Closed-walk bounds for the Γ-matrix Kitaev model on the ruby lattice, K = (2, 1)

Spins 3/2, each with five anticommuting Hermitian matrices Γ that square to 1, sit on the infinite ruby lattice (3.4.6.4). Its 2D cell has six sites (A1 to A6), and A4(0,1) is A4 shifted by (0,1) cells. Each cell's twelve bonds form two symmetry classes:
class 1, K₁ = 2: A1–A3, A1–A6, A2–A4, A2–A5, A3–A6, A4–A5 (making triangles)
class 2, K₂ = 1: A1–A2, A1–A4(0,1), A2–A3(−1,0), A3–A5(0,1), A4–A6(−1,0), A5–A6 (making hexagons)
A site uses a different Γ for each of its bonds in H = Σ K ΓᵢΓⱼ. Bound the ground-state energy per site, e, without assuming a flux sector.

Bounds are rounded outwards (lower ones down, upper ones up), and any percentage after “over” down. Gaps come from the printed bounds.

Kitaev's mapping turns H into free Majorana fermions with conserved bond signs uᵢⱼ = −uⱼᵢ = ±1. For the best signs, e = −⟨|ε|⟩/2, averaged over the eigenvalues ε of Mᵢⱼ = iKuᵢⱼ. Row sums show |ε| ≤ 6. The moments μₙ = ⟨εⁿ⟩ count closed walks, and odd loops cancel against their reverses. Let w₁, w₂, w₃ be the mean product of iu around these loops, from −1 (π flux) to 1:
w₁: A1–A2–A5–A6, three squares a cell
w₂: A1–A2–A4–A5–A6–A3, three hexagons a cell
w₃: A1–A2–A3(−1,0)–A5(−1,1)–A6(−1,1)–A4(0,1), one hexagon a cell
With ΣK² = 10 at A1,
  μ₂ = 10
  μ₄ = 166 + 16w₁
  μ₆ = 3092 + 720w₁ + 96w₂ + 2w₃
  μ₈ = 61574 + 23456w₁ + 4352w₂ + 144w₃ + 1088v
where −1 ≤ v ≤ 1 averages the 24 further loops a cell that 8 steps can trace.

Cauchy–Schwarz gives e ≥ −√μ₂/2 ≥ −1.5812. An even polynomial that touches t = |ε| from above at 2 and 4 uses more:
  2816 + 1200t² − 48t⁴ + t⁶ − 3456t = (t − 2)²(t − 4)²(44 + 12t + t²) ≥ 0.
Averaging gives 3456⟨|ε|⟩ ≤ 9940 − 48w₁ + 96w₂ + 2w₃, which is at most 10086, at w₁ = −1, w₂ = 1 and w₃ = 1. So e ≥ −1681/1152 > −1.4593.

For a trial sector, take u = 1 along each bond as listed, but −1 on A2–A4 and A3–A5(0,1), repeated in every cell. Then w₁ = −1, w₂ = 1 and w₃ = 1, and this sector has μ₄ = 150 and μ₆ = 2470. Hölder's inequality gives e ≤ −√(μ₂³/μ₄)/2 ≤ −1.2909, and polynomials under |ε| of degree 8, 12 and 60 give −1.3648, −1.3946 and −1.4230. An uncertified band sum is −1.4233.

Any even polynomial above |ε| on [0, 6] bounds e from below once every loop is given its worst flux. A linear program picks one of each degree, and Sturm's theorem checks it. The last two columns describe the uncertified optimum, and like the gap they use the loop relations.
degree | loop types | e ≥ | with loop relations | relative gap to −1.4230 | touches at t | w₁, w₂, w₃
2 | 0 | −1.5812 | −1.5812 | 11% | 3.2 | –
4 | 1 | −1.5298 | −1.5298 | 7.5% | 2.8, 6.0 | −1
6 | 3 | −1.4552 | −1.4552 | 2.3% | 1.6, 4.1 | −1, 1, 1
8 | 6 | −1.4541 | −1.4484 | 1.8% | 1.5, 4.0, 6.0 | −1, 1, 1
10 | 17 | −1.4392 | −1.4329 | 0.70% | 1.1, 3.4, 4.4 | −0.93, 1, 1
12 | 67 | −1.4392 | −1.4308 | 0.55% | 1.0, 3.2, 4.3, 6.0 | −1, 1, 1
14 | 241 | −1.4392 | −1.4284 | 0.38% | 1.0, 2.9, 4.0, 4.5 | −0.98, 1, 1
The 10490 loop relations at degree 14 are among the linear inequalities that follow when two loops' signs fix that of a third.

The best lower bound is the table's entry for degree 14 with loop relations, from a separate polynomial that isn't printed. So −1.4284 ≤ e ≤ −1.4230. At degree 14 with the loop relations, w₁ ≥ −0.71 would force e ≥ −1.4227, so over 85% of those squares have π flux; and w₂ ≤ 0.78 would force e ≥ −1.4228, so over 89% of those hexagons have zero flux. The 0.0054 between the bounds is too wide for this energy argument to fix the sign of w₃.